OH⁸⁺ at a bond length of 1, lowest δ state: a lower bound from the local energy, built term by term

An electron moves around two fixed nuclei on the z axis: A, of charge 8, at z = −0.5, and B, of charge 1, at z = 0.5. Its distances are a from A and b from B. E is the lowest level with angular momentum 2 about the z axis. In atomic units, without the constant Coulomb energy between A and B,
  H = −∇²/2 + V, with V = −8/a − 1/b.
A large variational calculation gives E ≈ −4.24244 (computed), and the continuum for this symmetry starts at 0. The task is to prove a lower bound without a basis set.

Use the prolate spheroidal coordinates λ = a + b and μ = a − b, and let p = λ² − μ², so that λ ≥ 1, −1 ≤ μ ≤ 1 and V = 14μ/p − 18λ/p. The lowest state is unique and has no nodes beyond those that its symmetry forces, so it is χ times a function of λ and μ, where χ = (x + iy)². As ∇²χ = 0, ∇²(χf) = χΔf, where Δf = ∇²f + 2∇χ·∇f/χ. Then
  |∇λ|² = 4(λ² − 1)/p, |∇μ|² = 4(1 − μ²)/p, ∇λ·∇μ = 0, Δλ = 24λ/p, Δμ = −24μ/p.

The local energy of φ = χ exp(−S) is
  W = Hφ/φ = V + ΔS/2 − |∇S|²/2.
For any state ψ of this form, integration by parts gives ⟨ψ|H − W|ψ⟩ = ∫|∇ψ − ψ∇φ/φ|²/2 ≥ 0, so E ≥ inf W (Barta's inequality). Here S must be finite inside the region. It may have cusps, but no kink across a surface, which would add a delta function to W. W is concave in the coefficients of S, so optimizing them is a convex problem with one constraint for each configuration, and only a few constraints are active. Adding a multiple of f to S changes W at the rate Δf/2 − ∇S·∇f. It can raise the best bound by at most its coefficient times the sum of these rates, weighted by the active constraints' Lagrange multipliers. Limits are for ε → 0⁺. Where W diverges, the constraint is that its leading coefficient is not negative, and the rates are those of that coefficient. The rates use the printed coefficients. Multipliers and optimized values are only computed. The multipliers add up to 1, apart from those where W diverges, and negligible ones are left out. “Proved” means that W ≥ the bound, with its denominators cleared, was verified rigorously for all configurations by Bernstein subdivision. Proved bounds are rounded down, and the gaps and their percentages come from the bounds and E as printed.

Start with S = αλ + βμ, for which
  W = −2α²(λ² − 1)/p − 2β²(1 − μ²)/p + 6(2α − 3)λ/p + 2(7 − 6β)μ/p.
With β = 1.167 and α = 1.501, E ≥ −4.51 is proved, which leaves a gap of 0.27 to the computed E.
At the optimum, the active constraints are:
  (1) λ = 6, μ = 1 (on the axis, 2.5 from B): W = −2α² + 72α/35 − 12β/35 − 94/35, multiplier 1
  (2) λ = 1, μ = ε − 1 (at A): εW → 6α + 6β − 16, multiplier 0.36
  (3) λ = 1 + ε, μ = 1 (at B): εW → 6α − 6β − 2, multiplier 0.3
Constraint (1) lies on μ = 1, where
  W = −2α² + 2(7 − 6β)/(λ² − 1) + 6(2α − 3)λ/(λ² − 1).

Each new term comes from a scan of simple ones, with constants sized from the variational wave function. Every candidate in turn is added, with all the coefficients roughly optimized, and one is picked by how much of the gap it closes, with a penalty for a long Δf. The other candidates shown are sampled afterwards, favouring those that gain, but leaving out any that beat it or nearly tie. Pairs of the candidates shown are tried too, though some may be skipped. A pair is kept only if it looks clearly better than those tried that include the term picked and have no tiny coefficient. The search also tries dropping a term that it added earlier, or changing any constant in it. These tries are reported only when they are adopted.

Round 1. About 45 candidates are tried for a term γf, including these:
  f = μ³, Δf = 24(μ − 4μ³)/p.
  f = 1/(6 − μ), Δf = (8(1 − μ²)/(6 − μ)³ − 24μ/(6 − μ)²)/p.
  f = μ⁴, Δf = 48(μ² − 3μ⁴)/p.
  f = ln(3 + μ), Δf = (4(μ² − 1)/(3 + μ)² − 24μ/(3 + μ))/p.
  f = ln(λ), Δf = 4(1/λ² + 5)/p.
  f = μ²/λ, Δf = 8(1/λ − μ²/λ³ − 9μ²/λ)/p.
  f = 1/(3 + μ), Δf = (24μ/(3 + μ)² + 8(1 − μ²)/(3 + μ)³)/p.
With all the coefficients optimized again:
  f | rates at (1), (2), (3) | weighted sum | best γ | bound
  μ³ | −1.03, 18, −18 | 0.05 | no gain (meaning under about 1% of what is left to gain)
  1/(6 − μ) | −0.014, 0.12, −0.24 | −0.043 | −10 | −4.260
  μ⁴ | −1.4, −24, −24 | −17 | −0.052 | −4.302
  ln(3 + μ) | −0.086, 3, −1.5 | 0.54 | 1.1 | −4.284
  ln(λ) | −0.71, 6, 6 | 3.3 | no gain
  μ²/λ | 0.014, −18, −18 | −12 | −0.15 | −4.297
  1/(3 + μ) | 0.021, −1.5, 0.38 | −0.41 | −1.6 | −4.293
Keep 1/(6 − μ), so that S = αλ + βμ + γ/(6 − μ).
With γ = −10.4, β = 1.482 and α = 1.43, E ≥ −4.2602 is proved, which leaves a gap of 0.018.
At the optimum, the active constraints are:
  (1) λ = 2.5, μ = −0.41 (1.0 from A): multiplier 0.94
  (2) λ = 2.5, μ = 1 (on the axis, 0.75 from B): W = −2α² + 40α/7 − 16β/7 − 16γ/175 − 124/21, multiplier 0.06

Round 2. About 40 candidates are tried for a term δf, including these:
  f = μ/(1 + λ), Δf = (−24μ/(1 + λ) − 24λμ/(1 + λ)² + 8μ(λ² − 1)/(1 + λ)³)/p.
  f = μ/λ, Δf = −8(μ/λ³ + 5μ/λ)/p.
  f = μ⁴/λ², Δf = 24(2μ²/λ² − μ⁴/λ⁴ − 7μ⁴/λ²)/p.
  f = λ/(3 + λ), Δf = (24λ/(3 + λ) + 8(1 − 4λ²)/(3 + λ)² + 8(λ³ − λ)/(3 + λ)³)/p.
  f = ln(1 + λ), Δf = (24λ/(1 + λ) − 4(λ² − 1)/(1 + λ)²)/p.
With all the coefficients optimized again:
  f | rates at (1), (2) | weighted sum | best δ | bound
  μ/(1 + λ) | 0.0058, −0.56 | −0.028 | −0.077 | −4.2587
  μ/λ | −0.036, −0.66 | −0.073 | −0.021 | −4.2587
  μ⁴/λ² | 0.0898, −1.15 | 0.015 | no gain
  λ/(3 + λ) | −0.063, −0.073 | −0.064 | −0.25 | −4.2447
  ln(1 + λ) | −0.14, −0.16 | −0.14 | −0.10 | −4.2457
Keep λ/(3 + λ), so that S = αλ + βμ + γ/(6 − μ) + δλ/(3 + λ).
With δ = −0.247, γ = −10.34, β = 1.4807 and α = 1.4524, E ≥ −4.2449 is proved, which leaves a gap of 0.0025.
At the optimum, the active constraints are:
  (1) λ = 2.2, μ = −0.41 (0.90 from A): multiplier 0.75
  (2) λ = 6.2, μ = −0.4 (2.9 from A): multiplier 0.21
  (3) λ = 2.2, μ = 1 (on the axis, 0.60 from B): multiplier 0.04

Round 3. About 35 candidates are tried for a term ηf, including these:
  f = ln(3 + λ²), Δf = (8(7λ² − 1)/(3 + λ²) + 16(λ² − λ⁴)/(3 + λ²)²)/p.
  f = 1/λ, Δf = −8(1/λ³ + 2/λ)/p.
  f = μ², Δf = 8(1 − 7μ²)/p.
  f = μ²/(10 + λ), Δf = (8(1 − 7μ²)/(10 + λ) − 24λμ²/(10 + λ)² + 8μ²(λ² − 1)/(10 + λ)³)/p.
  f = μ⁴.
  f = μ²/λ.
With all the coefficients optimized again:
  f | rates at (1), (2), (3) | weighted sum | best η | bound
  ln(3 + λ²) | 0.44, −1.2, 0.54 | 0.10 | 0.012 | −4.24384
  1/λ | 0.11, 0.11, 0.13 | 0.11 | 0.0083 | −4.24390
  μ² | 0.57, 0.074, −6.3 | 0.19 | 0.0071 | −4.24353
  μ²/(10 + λ) | 0.046, 0.0070, −0.52 | 0.015 | 0.080 | −4.24376
  μ⁴ | 0.669, 0.0798, −12.5 | 0.019 | no gain
  μ²/λ | 0.28, 0.030, −2.7 | 0.11 | 0.0028 | −4.24457
Keep μ², so that S = αλ + βμ + γ/(6 − μ) + δλ/(3 + λ) + ημ².
With η = 0.007, δ = −0.248, γ = −11.65, β = 1.5185 and α = 1.4522, E ≥ −4.24359 is proved, which leaves a gap of 0.0012.
At the optimum, the active constraints are:
  (1) λ = 2.2, μ = −0.28 (0.96 from A): multiplier 0.68
  (2) λ = 6.2, μ = −0.3 (3.0 from A): multiplier 0.19
  (3) λ = 2.2, μ = −1 (on the axis, 0.60 from A): multiplier 0.08
  (4) λ = 2.2, μ = 0.8 (0.70 from B): multiplier 0.03
  (5) λ = 6, μ = −1 (on the axis, 2.5 from A): multiplier 0.02
Constraint (3) lies on μ = −1, where
  W = 12δλ/((3 + λ)(λ² − 1)) − 4δ/(3 + λ)² − 12δλ²/((3 + λ)²(λ² − 1)) + 4δλ/(3 + λ)³ + 2(294β + 6γ − 588η − 343)/(49(λ² − 1)) + 6(2α − 3)λ/(λ² − 1) − 2(α + δ/(3 + λ) − δλ/(3 + λ)²)².

Round 4. About 30 candidates are tried for a term ζf, including these:
  f = ln(λ² + μ²), Δf = 8(2 + 5λ² + 5μ²)/(λ² + μ²)².
  f = μ⁴.
  f = λ/(1 + λ), Δf = (24λ/(1 + λ) + 8(1 − 4λ²)/(1 + λ)² + 8(λ³ − λ)/(1 + λ)³)/p.
  f = λμ, Δf = 0.
  f = ln(10 + λ² − μ²), Δf = (16(λ² − μ² − λ⁴ + μ⁴)/(10 + λ² − μ²)² − 8(2 − 7λ² − 7μ²)/(10 + λ² − μ²))/p.
  f = 1/λ², Δf = −24(1/λ⁴ + 1/λ²)/p.
With all the coefficients optimized again:
  f | rates at (1), (2), (3), (4), (5) | weighted sum | best ζ | bound
  ln(λ² + μ²) | 0.39, −1.3, −0.63, −0.38, −1.3 | −0.070 | −0.0014 | −4.24351
  μ⁴ | 0.39, 0.054, −13, −4.1, −1.4 | −0.92 | −0.000085 | −4.24348
  λ/(1 + λ) | −0.0058, −0.082, −0.0072, −0.0066, −0.087 | −0.022 | −0.067 | −4.24260
  λμ | −0.79, 0.97, 5.7, −5.0, 5.8 | 0.069 | no gain
  ln(10 + λ² − μ²) | 0.30, −1.0, 0.91, 0.69, −1.0 | 0.088 | 0.0060 | −4.24330
  1/λ² | 0.23, 0.039, 0.29, 0.27, 0.044 | 0.20 | 0.0032 | −4.24292
Keep λ/(1 + λ), so that S = αλ + βμ + γ/(6 − μ) + δλ/(3 + λ) + ημ² + ζλ/(1 + λ).
With ζ = −0.066, η = 0.007, δ = −0.1757, γ = −11.64, β = 1.51817 and α = 1.450066, E ≥ −4.242604 is proved, which leaves a gap of 0.00016.

In all, S = 1.450066λ + 1.51817μ − 11.64/(6 − μ) − 0.1757λ/(3 + λ) + 0.007μ² − 0.066λ/(1 + λ)
gives E ≥ −4.242604. The gap is 0.061% of the first one, and 0.0039% of the binding energy. Optimized, all the terms give −4.242600, and leaving out one that was added earlier would give:
  without 1/(6 − μ): −4.2535
  without λ/(3 + λ): −4.2457
  without μ²: −4.24380